The Neumann gap of a nonomino

· A · ·
· B C D
E F G ·
H I · ·

With ∂ψ/∂n = 0 on the boundary of these 9 unit squares, the continuum −∇² has λ₁ = 0. Bound λ₂. Where is its eigenfunction steepest?

Bounds are rounded outwards (lower ones down, upper ones up). Widths come from the printed bounds.

Let m be the mean of ψ on a square. Over adjacent pairs, Σ(m − m′)² ≤ ∫|∇ψ|², and the variance within the squares is at most ∫|∇ψ|²/π². Adding the variances between and within them gives 1/λ₂ ≤ 1/a + 1/π², where a is the gap of the squares' graph Laplacian.

Dropping CG and HI leaves a tree. Join every pair of squares by its path. By Cauchy–Schwarz, 9/a is at most the largest total length of the paths through one link.

link | smaller side | sizes | each side's summed distances to it | total length
BF | ABCD | 4, 5 | 4, 5 | 4×5 + 5×4 + 4×5 = 60
BC | CD | 2, 7 | 1, 11 | 2×7 + 7×1 + 2×11 = 43
EF | EH | 2, 7 | 1, 10 | 2×7 + 7×1 + 2×10 = 41
CD | D | 1, 8 | 0, 18 | 8 + 18 = 26
EH | H | 1, 8 | 0, 17 | 8 + 17 = 25
AB | A | 1, 8 | 0, 13 | 8 + 13 = 21
FG | G | 1, 8 | 0, 12 | 8 + 12 = 20
FI | I | 1, 8 | 0, 12 | 8 + 12 = 20

So a ≥ 3/20 and λ₂ ≥ 0.147. The full Laplacian has the diagonal (1, 3, 3, 1, 2, 4, 2, 2, 2). With 0.399 taken off it, the pivots are 0.601, 0.937, 1.53, −0.051, 1.60, 10.7, 4.42, 0.900, 0.0020. Only D's is negative, so a > 0.399 and λ₂ ≥ 0.383. From above, try a bilinear ψ with these corner values:

  · −18 −18   ·   ·
  · −13 −13 −19 −22
 19   6  −5 −14 −23
 21  17   7  −6   ·
 24  21  19   ·   ·

Summed from A to I, ∫|∇ψ|² = (150 + 1396 + 600 + 276 + 768 + 1456 + 1342 + 148 + 664)/6 = 3400/3, ∫ψ² = (8724 + 2074 + 6150 + 13818 + 9294 + 2134 + 1396 + 15574 + 9532)/36 = 17174/9 and ∫ψ = 1/4. Without its mean, ψ gives λ₂ ≤ 0.594. On triangles of diameter h, Crouzeix–Raviart elements with Liu's correction, and conforming linear ones, give these lower and upper bounds:

h | edges | lower | upper | width/upper | time
1 | 62 | 0.441 | 0.597 | 26% | 9 ms
1/2 | 232 | 0.482 | 0.539 | 11% | 20 ms
1/4 | 896 | 0.497 | 0.520 | 4.4% | 30 ms
1/8 | 3520 | 0.5041 | 0.5124 | 1.6% | 0.2 s (also bounding λ₃ to λ₆)

As the last mesh also gives λ₃ ≥ 0.855, the level is simple. An accurate trial state spends these percentages of its kinetic energy in each square, uncertified:

 ·  2  ·  ·
 · 18 10  4
10 29 15  ·
 3  9  ·  ·

B, F and G take 62% of it, on 33% of the area.